The ground-state spin of Ni₁₂ as a tube of 4 stacked triangles

All 12 sites are Ni²⁺ (s = 1). H = Σ J Sᵢ·Sⱼ over 21 bonds (model values, cm⁻¹):
J = 10 on 1–2, 1–3, 1–4, 2–3, 2–5, 3–6, 4–5, 4–6, 4–7, 5–6, 5–8, 6–9, 7–8, 7–9, 7–10, 8–9, 8–11, 9–12, 10–11, 10–12, 11–12
Without diagonalizing, which total spin from 0 to 12 has the least energy E(S)? M is the total Sᶻ.

Bounds are rounded outwards (lower ones down, upper ones up) unless marked “about”. Differences and the percentage come from the printed bounds.

Lieb–Mattis fails on the loop 1–2–3–1, with its 3 antiferromagnetic bonds. A best collinear state turns 2, 3, 4, 8, 9, 10 down and frustrates 2–3, 5–6, 8–9, 11–12, for an energy −210 + 2×40 = −130 and |M| = 0.

S(A) sums the spins on the sites A, and a ⊗ b → c gives the sizes of two spins and of their sum. In a coupled state Sᵢ acts as gᵢS(A) (projection theorem), with g = 1 at first. Joining A to B adds the energy K times the product S(A)·S(B), where K = Σ J gᵢgⱼ over the bonds between them:
  Align S(2,4) to 2: g = 1/2.
  Align S(5,7) to 2: g = 1/2.
  Align S(6,12) to 2: g = 1/2.
  Align S(8,10) to 2: g = 1/2.
  S(6,12) with S₉, 2 ⊗ 1 → 1: product (2 − 6 − 2)/2 = −3, K = 2×10×(1/2) = 10, energy −30; g scales by (6 − 3)/2 = 3/2 and −1/2.
  S₁ with S(6,9,12), 1 ⊗ 1 → 2: product (6 − 2 − 2)/2 = 1, K = 0, energy 0; g scales by 1/2 and 1/2.
  S(1,6,9,12) with S₃, 2 ⊗ 1 → 1: product (2 − 6 − 2)/2 = −3, K = 10×(1/2) + 10×(3/8) = 8.75, energy −26.25; g scales by (6 − 3)/2 = 3/2 and −1/2.
  S(8,10) with S₁₁, 2 ⊗ 1 → 1: product (2 − 6 − 2)/2 = −3, K = 2×10×(1/2) = 10, energy −30; g scales by (6 − 3)/2 = 3/2 and −1/2.
  S(1,3,6,9,12) with S(2,4), 1 ⊗ 2 → 1: product (2 − 2 − 6)/2 = −3, K = 2×10×(1/2)×(3/4) + 10×(−1/2)×(1/2) + 10×(1/2)×(9/16) = 7.8125, energy −23.4375; g scales by (2 − 3)/2 = −1/2 and 3/2.
  S(1,2,3,4,6,9,12) with S(5,7), 1 ⊗ 2 → 1: product (2 − 2 − 6)/2 = −3, K = 3×10×(1/2)×(3/4) + 10×(−9/32)×(1/2) + 10×(3/16)×(1/2) = 345/32, energy −1035/32; g scales by (2 − 3)/2 = −1/2 and 3/2.
  S(1…7,9,12) with S(8,10,11), 1 ⊗ 1 → 0: product (0 − 2 − 2)/2 = −2, K = 3×10×(3/4)×(3/4) + 10×(−3/32)×(3/4) + 10×(9/64)×(3/4) + 10×(−1/2)×(9/64) = 2115/128, energy −2115/64.
So min E ≤ −2×30 − 26.25 − 23.4375 − 1035/32 − 2115/64 = −11205/64, with S = 0. A matrix-product state certifies E(0) ≤ −201.61. Any sector with a lower bound above that is out.

Split H − 30M into solvable pieces, whose minima add up to a lower bound. M′ is a piece's own M:
  10 S₁·S₄ − 10M′ is least at 1 ⊗ 1 → 0: 10×(−2) − 10×0 = −20; likewise S₂·S₅, S₃·S₆, S₇·S₁₀, S₈·S₁₁ and S₉·S₁₂
  10 S₄·S₇ − 10M′ is least at 1 ⊗ 1 → 0: 10×(−2) − 10×0 = −20; likewise S₅·S₈ and S₆·S₉
  5 S(1,2,3)² − 20M′ is least at spin 1: 5×2 − 20×1 = −10; likewise S(10,11,12)²
  5 S(4,5,6)² − 10M′ is least at spin 0: 5×0 − 10×0 = 0; likewise S(7,8,9)²
The pieces' fields total 20 + 10 = 30 on 1, 2, 3, 10, 11, 12; 3×10 = 30 on 4…9. Subtract the squares' s(s+1) terms, 120. The sum is −6×20 − 3×20 − 2×10 − 120 = −320, so at M = S, E(S) ≥ −320 + 30S. That reaches −201.61 at S ≈ 3.95, and excludes S ≥ 4.

A moment bound minimizes ⟨H⟩ requiring only ⟨O†O⟩ ≥ 0 for spin polynomials O of a given degree (at degree 3, scalars and vectors on connected sites), and that S² acts as S(S+1) in the moments used. Optimality adds two facts about a sector's lowest state: ⟨[H, Sᵢ·Sⱼ×Sₖ]⟩ = 0, and ⟨[O, [H, O]]⟩ ≥ 0 for O = Σ c Sᵢ·Sⱼ. Certified bounds on E(S) (costs are for S = 0), with a dash where one wasn't run:
S | multiplets | degree 1 (10 moments, <0.1 s) ≥ | degree 2 (232, 0.2 s) ≥ | + optimality (232, 0.4 s) ≥ | + degree 3 (1230, 4 s) ≥ | trial ≤
0 | 4213 | −300.01 | −209.63 | −208.69 | −203.17 | −201.61
1 | 11,298 | −295.21 | −204.81 | −203.61 | −198.89 | −195.70
2 | 15,026 | −285.62 | −194.42 | – | – | –
3 | 14,938 | −271.23 | −178.78 | – | – | –
4 | 12,078 | −252.01 | −157.91 | – | – | –
The spins not listed are already excluded.

Degree 1 removes none; degree 2 removes S = 2 and 3; optimality removes none; degree 3 removes S = 1. E(0) is enclosed to 1.56 cm⁻¹ (0.77% of 201.61). So the ground state has S = 0, as the collinear state suggests. The lowest level of another spin lies between −198.89 + 201.61 = 2.72 and −195.7 + 203.17 = 7.47 cm⁻¹ higher. In H − hM, no higher spin crosses before h = 2.72 cm⁻¹, about 2.9 T at g = 2 (0.9337 cm⁻¹ per tesla).

Uncertified, symmetrized ⟨Sᵢ·Sⱼ⟩ at S = 0 in the last relaxation (trial state in brackets), for one bond of each symmetry class: −0.74 (−0.73) on 1–2, −1.42 (−1.42) on 1–4, −0.64 (−0.63) on 4–5, −1.17 (−1.16) on 4–7.